Exactly solvable pieces for the spin-3/2 Heisenberg model on a 1/5-depleted triangular lattice, J = (1, 1/4, 1/3, 1/4)

Spins 3/2 sit on an infinite triangular lattice with 1/5 of its sites removed. Its 2D cell has four sites (A1, A2, B1, B2), and B1(1,0) is B1 shifted by (1,0) cells. Each cell's nine bonds form four symmetry classes:
class 1, J₁ = 1: A1–B1, A1–B1(1,0), A2–B2, A2–B2(−1,0) (making chains)
class 2, J₂ = 1/4: A1–A2, A1–A2(1,0) (making chains)
class 3, J₃ = 1/3: B1–B2(0,−1) (making dimers)
class 4, J₄ = 1/4: A1–B2, A2–B1 (making dimers)
H = Σ J Sᵢ·Sⱼ counts each bond once, with ħ = 1. Bound the ground-state energy per site, e.

Decimal bounds are rounded outwards (lower ones down, upper ones up). Gaps and percentages come from the printed numbers.

Let cₖ be the mean of ⟨S·S⟩ over class k. The classes have 1, 1/2, 1/4 and 1/2 bonds per site, so e = c₁ + (1/8)c₂ + (1/12)c₃ + (1/8)c₄. An operator inequality on a small piece, averaged over its symmetry copies, constrains c₁, c₂, c₃ and c₄ in any state. Minimizing e under such constraints gives a lower bound. A piece's sites are numbered as listed, and a sum of spins shares its letter with its quantum number.

Single bonds allow −15/4 ≤ c₁, c₂, c₃, c₄ ≤ 9/4, so e ≥ −5, with the optimum c = (−15/4, −15/4, −15/4, −15/4).

Stars.
(a) On the two-arm star {A1, B1, B1(1,0)}, K = S₂+S₃ and T = S₁+K give S₁·K = (1/2)T(T+1) − (1/2)K(K+1) − 15/8, with minimum −6 at (K, T) = (3, 3/2) (next −9/2 at (2, 1/2), then −7/2 at (3, 5/2)). Its two bonds of class 1 give 2c₁ ≥ −6, which the last optimum's −15/2 violates.
(b) On the three-arm star {A1, B1, B2, B1(1,0)}, K = S₂+S₃+S₄ and T = S₁+K give S₁·K = (1/2)T(T+1) − (1/2)K(K+1) − 15/8, with minimum −33/4 at (K, T) = (9/2, 3) (next −27/4 at (7/2, 2), then −21/4 at (5/2, 1)). Its bonds 1–2, 1–4 (class 1) and 1–3 (class 4) give 2c₁ + c₄ ≥ −33/4, which the last optimum's −45/4 violates.
(c) The three-arm star {A1, A2, B1, B1(1,0)} has the levels of (b). Its bonds 1–3, 1–4 (class 1) and 1–2 (class 2) give 2c₁ + c₂ ≥ −33/4, which the last optimum's −45/4 violates.
(d) The three-arm star {B1, A1, A1(−1,0), B2(0,−1)} has the levels of (b). Its bonds 1–2, 1–3 (class 1) and 1–4 (class 3) give 2c₁ + c₃ ≥ −33/4, which the last optimum's −45/4 violates.
By (a), (b), (c) and (d), e = (1/6)(2c₁) + (1/8)(2c₁ + c₄) + (1/8)(2c₁ + c₂) + (1/12)(2c₁ + c₃) ≥ −1 − 33/32 − 33/32 − 11/16 = −15/4, now at c = (−3, −9/4, −9/4, −9/4).

Simplices.
(e) On the triangle {A1, A2, B2}, T = S₁+S₂+S₃ gives S₁·S₂ + S₁·S₃ + S₂·S₃ = (1/2)T(T+1) − 45/8, with minimum −21/4 at T = 1/2 (next −15/4 at 3/2, then −5/4 at 5/2). Its bonds 2–3 (class 1), 1–2 (class 2) and 1–3 (class 4) give c₁ + c₂ + c₄ ≥ −21/4, which the last optimum's −15/2 violates.
By (a), (d) and (e), e = (17/48)(2c₁) + (1/12)(2c₁ + c₃) + (1/8)(c₁ + c₂ + c₄) ≥ −17/8 − 11/16 − 21/32 = −111/32, now at c = (−3, −9/4, −9/4, 0).

Complete multipartite pieces gain nothing, as c = (−3, −9/4, −9/4, 0) still satisfies both inequalities kept for these pieces: 2c₁ + 2c₄ ≥ −12, from equal weights on the square {A1, A2, B1, B2} (opposite corners first); and 2c₁ + 2c₂ ≥ −12, from equal weights on the square {A1, B2, A2, A2(1,0)} (opposite corners first).

Pieces with weighted inner bonds.
(f) On the tailed triangle {A1, B1(1,0), A2, B1}, K = S₃+S₄, L = S₂+K and T = S₁+L give 2S₁·L + S₃·S₄ = T(T+1) − L(L+1) + (1/2)K(K+1) − 15/2, with minimum −57/4 at (K, L, T) = (2, 7/2, 2) and (3, 9/2, 3) (next −53/4 at (1, 5/2, 1)). Its bonds 1–2, 1–4 (class 1), 1–3 (class 2) and 3–4 (class 4), counted with their weights, give 4c₁ + 2c₂ + c₄ ≥ −57/4, which the last optimum's −33/2 violates.
(g) On the braced square {B1, A2, A1, A1(−1,0)}, K = S₃+S₄, L = S₂+K and T = S₁+L give 7S₁·L + 3S₂·K = (7/2)T(T+1) − 2L(L+1) − (3/2)K(K+1) − 75/4, with minimum −189/4 at (K, L, T) = (3, 5/2, 1) and (3, 7/2, 2) (next −177/4 at (3, 3/2, 0) and (3, 9/2, 3)). Its bonds 1–3, 1–4 (class 1), 2–3, 2–4 (class 2) and 1–2 (class 4), counted with their weights, give 14c₁ + 6c₂ + 7c₄ ≥ −189/4, which the last optimum's −111/2 violates.
By (a), (d), (f) and (g), e = (53/192)(2c₁) + (1/12)(2c₁ + c₃) + (1/64)(4c₁ + 2c₂ + c₄) + (1/64)(14c₁ + 6c₂ + 7c₄) ≥ −53/32 − 11/16 − 57/256 − 189/256 = −423/128, now at c = (−3, −21/16, −9/4, 3/8).

Trial states give upper bounds.
Point the spins in a plane, with A1 at 0°, A2 at 90°, B1 at 185°, B2 at 265°, and turn them by 0° and 260° per cell along the two axes. Then c₁ = (9/4)cos 175°, c₂ = (9/4)cos 90°, c₃ = (9/4)cos 180° and c₄ = (9/4)cos 95°, so e ≤ −2.4534.
Put A2 and B1 down and A1 and B2 up in every cell. Then 4 of 4, 2 of 2, 1 of 1 and 0 of 2 bonds are antiparallel, so c = (−9/4, −9/4, −9/4, 9/4) and e ≤ −39/16 = −2.4375.
On each antiparallel bond of class 1, with i up and j down, now apply exp(−2iθ SˣᵢSʸⱼ), and write s = sin θ, u = cos θ. These gates commute, and a partner of spin S shortens a site's mean spin by u^(2S). Summing 2S over a site's partners gives m = 6. With g = uᵐ⁻¹, a gated bond's ⟨S·S⟩ is multiplied by gᵢgⱼ + s(gᵢ + gⱼ), and any other's by u^(2S) for each partner that its ends don't share:
  c₁ = −(9/4)u¹⁰ − (9/2)su⁵
  c₂ = −(9/4)u¹²
  c₃ = −(9/4)u¹²
  c₄ = (9/4)u¹²
At s = 0.16, c ≈ (−2.6512, −1.9258, −1.9258, 1.9258) and e ≤ −2.8116.

Each row keeps the pieces above it, except in the last column. Gaps run from the exact fractions above to the −2.8116 of the gated state, relative to its magnitude.
pieces added | inequalities kept for these pieces (the strongest for each left side) | e ≥ | gap | e ≥ from these and single bonds
single bonds | 8 | −5.0000 | 78% | −5.0000
stars | 18 | −3.7500 | 33% | −3.7500
simplices | 1 | −3.4688 | 23% | −4.2500
complete multipartite pieces | 2 | −3.4688 | 23% | −4.6250
pieces with weighted inner bonds | 162 | −3.3047 | 18% | −3.6170
The last column also rests on:
  3c₁ − 2c₂ − 2c₄ ≥ −45/4, from weights 3 (2–3) and −2 (1–2, 1–3) on the triangle {A1, A2, B2}
  7c₁ + 2c₂ + 2c₄ ≥ −93/4, from weights 3 (4–5) and 2 (1–2, 1–3, 1–4, 1–5) on the 5-site piece {A1, B1, B1(1,0), A2, B2}
  14c₁ + 6c₂ + 7c₃ + 7c₄ ≥ −63, from weights 7 (1–2, 1–3, 1–4, 1–5) and 3 (3–4, 3–5) on the 5-site piece {B1, B2(0,−1), A2, A1, A1(−1,0)}
  for simplices, e = (7/8)c₁ + (1/12)c₃ + (1/8)(c₁ + c₂ + c₄) ≥ −105/32 − 5/16 − 21/32 = −17/4
  for complete multipartite pieces, e = (3/4)c₁ + (1/12)c₃ + (1/16)(2c₁ + 2c₄) + (1/16)(2c₁ + 2c₂) ≥ −45/16 − 5/16 − 3/4 − 3/4 = −37/8
  for pieces with weighted inner bonds, e = (229/3360)(3c₁ − 2c₂ − 2c₄) + (1/84)(4c₁ + 2c₂ + c₄) + (93/1120)(7c₁ + 2c₂ + 2c₄) + (1/84)(14c₁ + 6c₂ + 7c₃ + 7c₄) ≥ −687/896 − 19/112 − 8649/4480 − 3/4 = −4051/1120
Of the inequalities kept in all rows together, 171 aren't printed above, as no bound in the table needs them.

So −3.3047 ≤ e ≤ −2.8116. The gated state leaves slack 0.6976 in (a), 1.0218 in (d), 1.7194 in (f) and 12.0590 in (g). Multiplied by 53/192, 1/12, 1/64 and 1/64, that is 39.1%, 17.3%, 5.4% and 38.2% of the gap of 0.4931. With e ≤ −2.8116, single bonds and the lettered inequalities force −3.000 ≤ c₁ ≤ −2.140; c₂ ≥ −3.539.

Varying J₂ alone also uses:
  6c₁ + 2c₂ + 3c₄ ≥ −81/4, from weights 3 (1–2, 1–3, 1–4) and 1 (2–3, 2–4) on the braced square {B1, A2, A1, A1(−1,0)}
  4c₁ + 4c₂ + 2c₄ ≥ −33/2, from weights 2 (1–2, 1–3, 1–4, 1–5) and 1 (2–3, 4–5) on the bow tie {A1, A2, B1, A2(1,0), B1(1,0)}
The bound is then a broken line:
J₂ | optimal c | e ≥
0 to 1/6 | (−3, 9/4, −9/4, −9/4) | −111/32 + (9/8)J₂
1/6 to 3/14 | (−3, 0, −9/4, −3/4) | −105/32
3/14 to 1/2 | (−3, −21/16, −9/4, 3/8) | −201/64 − (21/32)J₂
1/2 to 5/3 | (−3, −9/4, −9/4, 9/4) | −93/32 − (9/8)J₂
5/3 to 2 | (−9/4, −3, −15/4, 9/4) | −73/32 − (3/2)J₂